The magnetization curve of the spin-(1, ½, ½) Heisenberg comb with two-spin teeth

Each cell n ∈ ℤ has spins aₙ, bₙ and cₙ of lengths 1, ½ and ½ (ħ = 1), and

H = H₀ − h Sᶻ_total, with H₀ = Σₙ [aₙ·aₙ₊₁ + 0.25 aₙ·bₙ + 0.75 bₙ·cₙ].

Bound M, the ground state's Sᶻ per cell, for h ≥ 0.

Bounds on energies, M and h are rounded outwards (lower ones down, upper ones up). Widths come from the printed bounds.

Let e(h) be the ground-state energy per cell. At h = 2.8, the translates of

K = a₁·a₂ + 0.25 a₁·b₁ + 0.75 b₁·c₁ − 1.45 aᶻ₁ − 1.35 aᶻ₂ − 2.8 bᶻ₁ − 2.8 cᶻ₁

add up to H. The lowest sectors of K begin at −2.617 for total Sᶻ = 0 (10 states), −4.624 for 1 (8), −4.956 for 2 (4) and −4.2875 for 3 (1). So e(2.8) ≥ −4.956.

Below, L ≤ e comes in the same way from clusters of up to eight spins, with the best added operator that cancels between translates. These are separate certificates, which are not printed, and L(2.8) = −4.736 improves on the bound from K. A matrix-product state with ⟨H₀⟩ ≤ ε and magnetization m (both rounded safely) gives e ≤ U = ε − hm, rounded up. Reversing all spins shows that M ≥ 0 for h > 0. A ground state at h is a trial state at h′, so (h′ − h)M ≤ U(h) − L(h′), and the best h′ on each side gives the last column. A cluster certificate proves M = 2 for h > 4.135.

h | ε | m | U | L | proved M
0 | −1.9821 | 0 | −1.9821 | −2.083 | within ±0.24
0.4 | −1.9657 | 0.0459 | −1.984 | −2.091 | 0 to 0.46
0.8 | −1.5026 | 0.7294 | −2.0861 | −2.168 | 0.003 to 1.27
1.2 | −1.1236 | 1.1446 | −2.4971 | −2.605 | 0.82 to 1.40
1.6 | −0.9806 | 1.2472 | −2.9761 | −3.102 | 1.01 to 1.47
2 | −0.8065 | 1.3439 | −3.4943 | −3.633 | 1.11 to 1.56
2.4 | −0.5849 | 1.4445 | −4.0517 | −4.167 | 1.20 to 1.68
2.8 | −0.3125 | 1.5493 | −4.6505 | −4.736 | 1.29 to 1.74
3.2 | −0.0015 | 1.653 | −5.2911 | −5.399 | 1.40 to 1.81
3.6 | 0.3446 | 1.7547 | −5.9723 | −6.066 | 1.54 to 1.90
4 | 0.8311 | 1.8822 | −6.6977 | −6.733 | 1.63 to 1.98
4.4 | 1.3125 | 2 | −7.4875 | −7.4875 | 2

The trial magnetization rises at every step of this grid until it saturates.

At h = 2, the rows 1.2 and 2.8 give (−2.605 + 3.4943)/0.8 ≤ M ≤ (−3.4943 + 4.736)/0.8. That interval depends on the cluster (a run of sites in the order a₁, b₁, c₁, a₂, …) as follows.

best of up to three clusters of each length, by the sum of both L | L(1.2) | L(2.8) | M(2) | width, as a part of saturation | time
a₁…a₂ | −3.032 | −4.956 | 0.57 to 1.83 | 63% | 0.08 s
a₁…b₂ | −3.027 | −4.955 | 0.58 to 1.83 | 63% | 0.1 s
a₁…c₂ | −3.026 | −4.955 | 0.58 to 1.83 | 63% | 0.1 s
a₁…a₃ | −2.608 | −4.737 | 1.10 to 1.56 | 23% | 0.7 s
first table (up to 8 spins) | −2.605 | −4.736 | 1.11 to 1.56 | 23% | 3 s

The rounded table can't prove an exactly flat plateau, but it limits how wide one can be. A state of magnetization M has ⟨H₀⟩ ≥ L + hM for every row of the first table. To be a ground state it must lie at or below every trial energy, which is possible only between the fields listed here for chosen values of M.

M | ⟨H₀⟩ ≥ | lowest h | highest h
0 | −2.083 | 0 | (−1.5026 + 2.083)/0.7294 ≤ 0.80
1 | −1.368 | (−1.368 + 1.9657)/(1 − 0.0459) ≥ 0.62 | (−0.9806 + 1.368)/(1.2472 − 1) ≤ 1.57